Bazley's bounds for two particles on a sphere, with van der Waals repulsion

Two spin-½ fermions on the surface of a sphere in ℝ³ have H = −½(∇₁² + ∇₂²) + V, with V = 8/r⁶ along the chord r, for unit radius. E is the lowest level of symmetry ³D°, whose states are functions of r times (x₁y₂ − x₂y₁)(z₁ + z₂) + (x₁z₂ − x₂z₁)(y₁ + y₂).

Bounds are rounded outwards (lower ones down, upper ones up). Gaps come from the printed numbers.

Write the state as f(r) times the free state with orbital momenta 1 and 2. On f, H = 4 + K + V, and means ⟨…⟩ have the weight r³(4 − r²)² on [0, 2]. Here Krᵏ = ¼k(k + 8) rᵏ − k(k + 2) rᵏ⁻², so Kr² = −8 + 5r². ⟨Krᵏ⟩ = 0 gives ⟨r²⟩ = 8/5, ⟨r⁴⟩ = 16/5, ⟨r⁶⟩ = 256/35, ⟨r⁸⟩ = 128/7 and ⟨r¹⁰⟩ = 1024/21.

K has eigenfunctions f₀ = 1 and f₁ = 1 − (5/8)r², at 0 and 5, and ⟨f₁²⟩ = ⟨1 − (5/4)r² + (25/64)r⁴⟩ = 1 − 2 + 5/4 = 1/4. If P projects on the first n, Schwarz's inequality gives Bazley's V ≥ P(PV⁻¹P)⁻¹P. K plus this smaller operator is an n × n matrix with all other levels untouched, so its levels are lower bounds. V⁻¹ = r⁶/8 needs
⟨f₀|r⁶|f₀⟩ = ⟨r⁶⟩ = 256/35
⟨f₀|r⁶|f₁⟩ = ⟨r⁶ − (5/8)r⁸⟩ = 256/35 − 80/7 = −144/35
⟨f₁|r⁶|f₁⟩ = ⟨r⁶ − (5/4)r⁸ + (25/64)r¹⁰⟩ = 256/35 − 160/7 + 400/21 = 368/105.
Normalized, V⁻¹ ≈ [[0.9143, −1.029], [−1.029, 1.752]], which is inverted before rounding.
n = 1 gives the level 8/(256/35) ≈ 1.094 < 5, so E − 4 ≥ 1.093.
For n = 2, inverting and adding K gives [[3.220, 1.890], [1.890, 6.680]], with lowest eigenvalue 4.95 − √(1.73² + 1.890²) ≈ 2.388 < 12, so E − 4 ≥ 2.387.

Against the weight's r³, ⟨r⁻⁶⟩ diverges, so first-order theory gives no upper bound. Here are the bounds on E − 4, with gaps relative to V's shift of this level, about 2.60.
n | lower | below the final upper bound
1 | 1.093 | 58%
2 | 2.387 | 8.3%
4 | 2.562 | 1.6%
8 | 2.60190 | 0.029%
16 | 2.602639 | 0.00052%
32 | 2.602652464 | 7.7×10⁻⁷%
Inner projections and Rayleigh–Ritz on 24 powers of r, odd ones included and the trial ones starting at r² (0.26 s), give 2.602652456 ≤ E − 4 ≤ 2.602652484. Altogether 6.602652464 ≤ E ≤ 6.602652484.